Finite-size gap criteria for a qutrit chain with a matrix-product ground state

On an infinite chain with the states |0⟩, |1⟩, |2⟩, Ω has amplitudes ⋯A(s₁)A(s₂)⋯, where
A(0) = [[0,2], [−2,0]]
A(1) = [[0,0], [2,2]]
A(2) = [[3,0], [−1,0]]
In H = Σhᵢ, each h projects 2 adjacent sites on the kernel of their density matrix in Ω. Bound the bulk gap Δ.

All bounds are rounded outwards (lower ones down, upper ones up). The percentage width comes from the printed bounds, as does the percentage after “at least”, which is rounded down.

The entries of A(s₁)A(s₂) give the 2-site states that occur in Ω:
(1,1): −4|00⟩ + 4|01⟩ − 2|02⟩ + 9|22⟩
(1,2): 4|01⟩ + 6|20⟩
(2,1): −6|02⟩ − 4|10⟩ + 4|11⟩ + 4|12⟩ − 3|22⟩
(2,2): −4|00⟩ + 4|10⟩ + 4|11⟩ − 2|20⟩
They span 4 of 9 dimensions. Products of length 2 span all 2×2 matrices and 3 sites have exactly 4 zero-energy states. So on any longer stretch those differ only by their end indices, and Ω is the infinite chain's only one. The range of h is the orthogonal complement, spanned by these vectors:
|21⟩
|10⟩ − |11⟩ + 2|12⟩; |00⟩ − 2|02⟩ + 2|10⟩ − |11⟩; |00⟩ − 3|01⟩ + |02⟩ + 2|11⟩ + |12⟩ + 2|20⟩ + 2|22⟩; 3|00⟩ + 3|01⟩ + |10⟩ + |11⟩ − 2|20⟩

H² is H plus anticommutators, and only those of overlapping terms can be negative. Projectors obey {h₁,h₂} ≥ −c(h₁ + h₂), where c² is the largest eigenvalue x < 1 of h₁h₂. Its distinct blocks with such an x above 0:
On the 27 states connected to |000⟩ h₁ and h₂ have ranks 15 and 15; x = 0.424
So c ≤ 0.652: H² ≥ (1 − 2c)H has coefficient −0.304 and fails.

Finite-size criteria. Let εₘ be the least nonzero level of m consecutive terms. Here ε₅ ≥ 0.2773, so for weights wⱼ the translates of (Σwⱼhⱼ)² sum to at least ε₅(Σwⱼ)²H/5, by Cauchy–Schwarz. That sum counts the products of terms n apart with weight qₙ = Σwⱼwⱼ₊ₙ. Compared with q₁H², it lacks only products of commuting terms, which are ≥ 0, and h² = h bounds its excess.
Knabe's flat weights: w = (1, 1, 1, 1, 1), q = (5, 4, 3, 2, 1), so 4H² + H ≥ (5²/5)·0.2773H, and Δ ≥ 0.0966.
Gosset and Mozgunov's j(m + 1 − j): w = (5, 8, 9, 8, 5), q = (259, 224, 154, 80, 25), so 224H² + 35H ≥ (35²/5)·0.2773H, and Δ ≥ 0.147.

The transfer map E(X) = ΣA(s)XA(s)ᵀ is [[9,0,0,4], [−3,0,−4,0], [−3,−4,0,0], [9,4,4,4]] on X₁₁,X₁₂,X₂₁,X₂₂. From (x − 4)(x³ − 9x² − 52x + 96) = 0 its top eigenvalue is λ = 12.54, with left eigenvector L = [[1,0.1133], [0.1133,0.4686]] and right R = [[1,−0.1814], [−0.1814,0.8842]]. The next in modulus is −5.05, so the correlation length is 1.10.

One site has density matrix [[0.324,−0.0706,−0.0459], [−0.0706,0.166,−0.0122], [−0.0459,−0.0122,0.510]]. A single mode Σₓe^(ikx)(Oₓ − ⟨O⟩)Ω is orthogonal to Ω, so Δ is at most its energy f/S, where f and S are the Fourier sums over all x of ⟨O₀†HOₓ⟩ and of the connected Cₓ = ⟨O₀†Oₓ⟩. Cₓ and S come from unrounded values:
O | ⟨O⟩ | C₀, C₁, C₂ | f | k | S | Δ ≤
|0⟩⟨0| | 0.324 | 0.219, −0.00310, 0.0121 | 0.280 − 0.0218 cos k | 0 | 0.232 | 1.12
|0⟩⟨1| | −0.0706 | 0.161, −0.00596, 0.0116 | 0.209 − 0.0217 cos k | 0 | 0.172 | 1.09
|0⟩⟨2| | −0.0459 | 0.508, 0.00630, 0.0559 | 0.4536 − 0.001192 cos k | 0 | 0.6411 | 0.706
|1⟩⟨0| | −0.0706 | 0.319, −0.00596, 0.0116 | 0.492 − 0.0123 cos k | π | 0.361 | 1.40
|1⟩⟨1| | 0.166 | 0.138, 0.0254, 0.00629 | 0.161 + 0.0427 cos k | 0 | 0.201 | 1.02
|1⟩⟨2| | −0.0122 | 0.510, −0.000149, 0.00234 | 0.808 + 0.00382 cos k | π | 0.517 | 1.56
|2⟩⟨0| | −0.0459 | 0.322, 0.00630, 0.0559 | 0.3043 + 0.01379 cos k | π | 0.4477 | 0.649
|2⟩⟨1| | −0.0122 | 0.165, −0.000149, 0.00234 | 0.180 + 0.00503 cos k | π | 0.172 | 1.02
|2⟩⟨2| | 0.510 | 0.250, 0.106, 0.0155 | 0.214 + 0.118 cos k | 0 | 0.495 | 0.671
Optimizing a plane wave of one tensor B that replaces the A's on 1, 2, 3, 4, 5 sites (8, 24, 72, 216, 648 parameters, 1 s) gives Δ ≤ 0.2328, 0.2248, 0.22451, 0.22449, 0.22449 at k = π.

The lower bounds from each length follow. A semidefinite program also finds a γ for which H² − γH splits into positive m-term pieces and positive distant products, so Δ ≥ γ.
m | largest matrix | εₘ ≥ | Knabe | Gosset–Mozgunov | unknowns in the program | γ | seconds
2 | 27 | 0.3487 | none | none | 11 | fails (≈ −0.062) | 0.01
3 | 81 | 0.3278 | none | 0.0386 | 276 | 0.211 | 0.08
4 | 243 | 0.2919 | 0.0558 | 0.109 | 3003 | 0.22359 | 8
5 | 729 | 0.2773 | 0.0966 | 0.147 | – | not run | 0.5

So 0.22359 ≤ Δ ≤ 0.22449, a width of 0.40% of the upper bound. The level ε₅ exceeds Δ by at least 23%.

Multiplying A(1) by t and rebuilding h gives these brackets, from γ on 3 terms and B on 4 sites:
t | correlation length | Δ
1/3 | 1.06 | 0.0287 to 0.0342
1/2 | 1.09 | 0.0706 to 0.0763
1 | 1.10 | 0.211 to 0.225
2 | 0.748 | 0.251 to 0.263
3 | 0.537 | 0.173 to 0.175
So t = 2 has a larger gap than t = 3, despite its longer correlation length.